Thermal magnetization of the spin-½ transverse-field Ising antiferromagnet on the square lattice with two types of bond at T = 5

The infinite square lattice has sites A and B in each cell (x,y). With a bare letter meaning cell 0, the bonds of type 1 are the translates of A–B, A–B(−1,0) and A–B(0,−1); those of type 2 are the translates of A–B(−1,−1). Each site has Pauli matrices X, Y, Z, and H is the sum of XᵢXⱼ over bonds of type 1, (1/2) XᵢXⱼ over bonds of type 2 and −4 Zᵢ over sites. Bound ⟨Z₁⟩, where spin 1 is on A, in any equilibrium state at temperature T = 5 that has all of H's symmetries.

Bounds are rounded outwards (lower ones down, upper ones up), unless marked "about". Gaps come from the printed numbers.

In equilibrium no local operator a can lower the free energy, which gives the energy–entropy balance ⟨a†[H,a]⟩/T ≥ ⟨a†a⟩ ln(⟨a†a⟩/⟨aa†⟩). The right side is convex, and so at least its tangent (1 + t)⟨a†a⟩ − c⟨aa†⟩ whenever c ≥ eᵗ.

Number the nearby sites 2 = B, 3 = B(−1,0), 4 = B(0,−1), 5 = B(−1,−1), 6 = A(1,0), 7 = A(0,1), 8 = A(1,1). Then [H, X₁] = −8iY₁ and [H, Z₁] = −2iY₁X₂ − 2iY₁X₃ − 2iY₁X₄ − iY₁X₅, and so on. Symmetry, with complex conjugation, reduces the averages needed below to m₁ = ⟨Z₁⟩, m₂ = ⟨X₁X₂⟩, m₃ = ⟨X₁X₃⟩ and m₄ = ⟨X₁X₅⟩. Each inequality is scaled to whole numbers.

For a lower bound:
a = X₂ + iY₂ has ⟨a†a⟩ = 2 − 2m₁, ⟨aa†⟩ = 2 + 2m₁ and ⟨a†[H,a]⟩ = −16 + 16m₁ − 2m₂ − 4m₃ − m₄, and with t = −1/2, c = 5/8 gives −59 + 109m₁ − 8m₂ − 16m₃ − 4m₄ ≥ 0.
As no m exceeds 1 in size, m₁ ≥ 31/109, about 0.284.

For an upper bound:
a = X₂ − iY₂ has ⟨a†a⟩ = 2 + 2m₁, ⟨aa†⟩ = 2 − 2m₁ and ⟨a†[H,a]⟩ = 16 + 16m₁ − 2m₂ − 4m₃ − m₄, and with t = 2, c = 15/2 gives 61 − 89m₁ − 2m₂ − 4m₃ − m₄ ≥ 0.
As no m exceeds 1 in size, m₁ ≤ 68/89, about 0.764.

Imposing this for every a on k connected sites, at 12 equally spaced t up to ±2.2, with stationarity and positive density matrices on k + 1 sites, is a semidefinite program. Gaps are relative to the last interval's midpoint, 0.632.
k | shapes of k sites | unknown averages | m₁ ≥ | m₁ ≤ | gap | time
1 | 1 | 10 | 0.377 | 0.732 | 56% | 0.08 s
2 | 3 | 45 | 0.564 | 0.674 | 17% | 0.4 s
3 | 4 | 415 | 0.593 | 0.670 | 12% | 8 s

At k = 3, the range is [−0.980, 0.980] without the balance inequalities, [0.593, 0.980] with only the negative t, [0.388, 0.670] with only the positive t, and [0.580, 0.672] with four t up to ±1.8. Leaving out stationarity gives [0.569, 0.672]. At other temperatures, with the t spaced to suit, it is [0.193, 0.200] at T = 20, [0.362, 0.386] at T = 10, [0.777, 0.926] at T = 5/2 and [0.867, 0.980] at T = 5/4.